Chiral XY chain with a biquadratic coupling in the potential (1 − cos x) + 0.2(1 − cos 2x)

An infinite classical chain has planar spins at angles xᵢ, and H = Σ [W(xᵢ₊₁ − xᵢ) + V(xᵢ)], with W(d) = 1 − cos(d − a) + 0.2(1 − cos 2d) and V(x) = (1 − cos x) + 0.2(1 − cos 2x). Bound the least energy per site, E₀, over all configurations and mean twists, for a = 30°, 55°, 85°, 120°, 140° and 175°.

Bounds are rounded outwards (lower ones down, upper ones up). Gaps come from the printed bounds.

Give the link from x to y the energy W(y − x) + (V(x) + V(y))/2 + u(y) − u(x). For any bounded u the last two terms telescope, so the cheapest link bounds E₀ from below. The symmetry (x, y) → (−y, −x) allows an odd u, so take u = Σ bₘ sin mx, with m = 1 to n. A linear program chooses the bₘ, and interval arithmetic on a refined grid, with a bound on the curvature between its points, proves each minimum. By periodicity only |y − x − a| ≤ π matters.

For a = 30°, the trial state, from a search of periodic ones, has every x = 0°. It gives E₀ ≤ 0.13398. With u = 0 a cheapest link runs from about −7° to 7°, and changes sin x by 0.24, which a chain cannot do on average. Percentages are relative to the upper bound.

n | bₘ | lower bound | gap
0 | – | 0.0754 | 44%
1 | 0.5 | 0.13397 | 0.0075%

For a = 55°, the trial state has every x = 0°. It gives E₀ ≤ 0.42643, while states with mean steps of 51.4° and 60° lie 113% and 133% higher (such comparisons use unrounded energies, and omit rivals with periods over 7 sites, which can lie closer or slightly lower). With u = 0 a cheapest link runs from about −13° to 13°, and changes sin x by 0.45.

n | bₘ | lower bound | gap
0 | – | 0.247 | 42%
1 | 0.8 | 0.42632 | 0.026%

For a = 85°, the trial state has every x = 0°. It gives E₀ ≤ 0.91285, while states with mean steps of 51.4° and 60° lie 17% and 20% higher. With u = 0 a cheapest link runs from about −20° to 20°, and changes sin x by 0.68.

n | bₘ | lower bound | gap
0 | – | 0.565 | 38%
1 | 0.736 | 0.8874 | 2.8%
2 | 0.767, 0.112 | 0.91283 | 0.0022%

For a = 120°, the trial state takes x = 26.6°, 180°, 333.4° and repeats 360° further on, a mean step of 120°. It gives E₀ ≤ 1.24177, while states with mean steps of 102.9° and 90° lie 1.9% and 3.4% higher. With u = 0 a cheapest link runs from about −39° to 39°, and changes sin x by 1.3.

n | bₘ | lower bound | gap
0 | – | 1.020 | 18%
1 | 0.217 | 1.24062 | 0.093%

For a = 140°, the trial state takes x = 7.9°, 180°, 352.1°, 515.3°, 682.6°, 757.4°, 924.7° and repeats 1080° further on, a mean step of 154.3°. It gives E₀ ≤ 1.20872, while states with mean steps of 144° and 180° lie 0.26% and 2.1% higher. With u = 0 a cheapest link runs from about −148° to 5°, and changes sin x by 0.62.

n | bₘ | lower bound | gap
0 | – | 1.091 | 9.7%
1 | 0.1 | 1.1187 | 7.4%
2 | 0.11, −0.10 | 1.1696 | 3.2%
3 | 0.166, −0.124, −0.033 | 1.1889 | 1.6%
5 | not listed | 1.20693 | 0.15%

For a = 175°, the trial state takes x = 0°, 180° and repeats 360° further on, a mean step of 180°. It gives E₀ ≤ 1.00381, while states with mean steps of 154.3° and 144° lie 14% and 20% higher. With u = 0 a cheapest link runs from about −177° to 0°, and changes sin x by 0.052. A step is skipped if the linear program's unrounded optimum gains under 0.1% on the step before.

n | bₘ | lower bound | gap
0 | – | 1.00154 | 0.23%
1 | – | gains under 0.1% | –
2 | 0, −0.04 | 1.00379 | 0.0020%

The lower bounds took 3 s.